A moment hierarchy for spins 3/2 on a 9-site fragment of the face-centred cubic lattice

All 9 sites have spin s = 3/2. H = Σ J Sᵢ·Sⱼ over 14 bonds:
J = 1 on 1–2, 1–5, 1–6, 2–5, 2–6, 3–4, 4–5, 4–8, 4–9, 5–6, 5–8, 5–9, 6–7, 8–9
It has 262,144 states and 8 site symmetries. Enclose its ground-state energy E₀.

Bounds are rounded outwards (lower ones down, upper ones up). Gaps and percentages come from the printed bounds.

Luttinger–Tisza. As a matrix, J + diag(μ) ⪰ 0 for μ = 1 on {1,2,3,7,8,9} and 2 on {4,5,6}. Then H + ½Σ μSᵢ² is a sum of squares, and E₀ ≥ −½Σ μ s(s+1) = −½(6×1×3.75 + 3×2×3.75) ≥ −22.500. With s² instead, unentangled states have ⟨H⟩ ≥ −13.500.

Or split H into solvable pieces and their symmetry images, and add up the minima. S(A) sums the spins on the sites A:
  0.5 S(1,2,5,6)² ≥ 0; likewise S(4,5,8,9)²
  S₃·S₄ ≥ −(3/2)×(3/2 + 1) = −3.75; likewise S₆·S₇
Subtract the squares' s(s+1) terms, 4×3.75 = 15. So E₀ ≥ −2×3.75 − 15 = −22.5.

From above, couple spins of sizes a and b to c (a ⊗ b → c), step by step. In a coupled state Sᵢ acts as gᵢS(A) (projection theorem), with g = 1 at first. Joining A to B adds the energy K times the product S(A)·S(B), where K = Σ J gᵢgⱼ over the bonds between them:
  Align S(3,5) to 3: g = 1/2.
  S₈ with S₉, 3/2 ⊗ 3/2 → 0: product (0 − 3.75 − 3.75)/2 = −3.75, K = 1, energy −3.75.
  S₁ with S₂, 3/2 ⊗ 3/2 → 0: product (0 − 3.75 − 3.75)/2 = −3.75, K = 1, energy −3.75.
  S(3,5) with S₄, 3 ⊗ 3/2 → 3/2: product (3.75 − 12 − 3.75)/2 = −6, K = 2×1×(1/2) = 1, energy −6; g scales by (12 − 6)/3.75 = 8/5 and −3/5.
  S(3,4,5) with S₇, 3/2 ⊗ 3/2 → 3: product (12 − 3.75 − 3.75)/2 = 2.25, K = 0, energy 0; g scales by 1/2 and 1/2.
  S(3,4,5,7) with S₆, 3 ⊗ 3/2 → 3/2: product (3.75 − 12 − 3.75)/2 = −6, K = 1×(2/5) + 1×(1/2) = 0.9, energy −5.4.
So E₀ ≤ −2×3.75 − 6 − 5.4 = −18.9, with S = 3/2 carried by S(3…7).

Matrix-product states of spin 3/2 keeping 10, 30 and 44 multiplets (1 s) certify E₀ ≤ −19.189, −19.218 and −19.218. From below, minimize ⟨H⟩ over moments that obey ⟨O†O⟩ ≥ 0 for O in a growing span of operators, and two commutator conditions that any ground state meets. Quadratics are Sᵢ·Sⱼ, Sᵢ×Sⱼ and the symmetric traceless tensors SᵢᵃSⱼᵇ (also with i = j). Gaps are relative to the best trial energy, −19.218:
  the identity and the 9 spins, which is Luttinger–Tisza with the best μ (13 moments, <0.1 s): E₀ ≥ −22.500, gap 17%
  + quadratics on the 14 bonds (97 moments, <0.1 s): E₀ ≥ −19.760, gap 2.8%
  + quadratics on 29 pairs within distance 2 (167 moments, 0.1 s): E₀ ≥ −19.576, gap 1.9%
  + quadratics on all 36 pairs (181 moments, 0.1 s): E₀ ≥ −19.555, gap 1.8%
  + ⟨[H, Sᵢ·Sⱼ×Sₖ]⟩ = 0 (181 moments, 0.1 s): E₀ ≥ −19.450, gap 1.2%
  + ⟨[O†, [H, O]]⟩ ≥ 0 (181 moments, 0.5 s): E₀ ≥ −19.432, gap 1.1%
  + Sᵢ(Sⱼ·Sₖ) and Sᵢ·Sⱼ×Sₖ on connected sites (634 moments, 0.8 s): E₀ ≥ −19.301, gap 0.43%
So −2.1446 ≤ E₀/9 ≤ −2.1353. Entanglement gains at least −13.5 + 19.218 = 5.718, and the enclosure's width, 0.083, is 1.5% of that.

The quadratics gain 2.945 in reaching −19.555. That bound falls to −19.795 (8% of the gain lost) without Sᵢ·Sⱼ, falls to −21.791 (76% of the gain lost) without Sᵢ×Sⱼ and barely changes without the tensors.

Uncertified mean ⟨Sᵢ·Sⱼ⟩ in the last relaxation (trial state in brackets), for 27 of the 36 pairs:
  distance 1: −2.97 (−3.75) on 2 pairs like 1–2, −0.59 (0.00) on 4 pairs like 1–5, −0.19 (0.00) on 4 pairs like 1–6, −3.25 (−3.12) on 2 pairs like 3–4, −1.85 (−2.74) on 2 pairs like 4–5
  distance 2: 0.32 (0.00) on 4 pairs like 1–4, 0.16 (0.00) on 4 pairs like 1–7
  distance 3: −0.40 (0.00) on 4 pairs like 1–3
  distance 4: 0.42 (1.79) on 3–7
The pieces' gap of 17% arises as the trial state's unrounded correlations give 0.5 S(1,2,5,6)² ≈ 1.0 against 0 and S₃·S₄ ≈ −3.12 against −3.75.

With ⟨H⟩ at most the trial energy, quadratics and commutators certify that in any ground state ⟨Sᵢ·Sⱼ⟩, averaged over the 4 pairs like 1–5, is in [−2.02, 0.03], which leaves its sign open. Likewise S(S+1) ≤ 14.6, so the total spin is at most 5/2.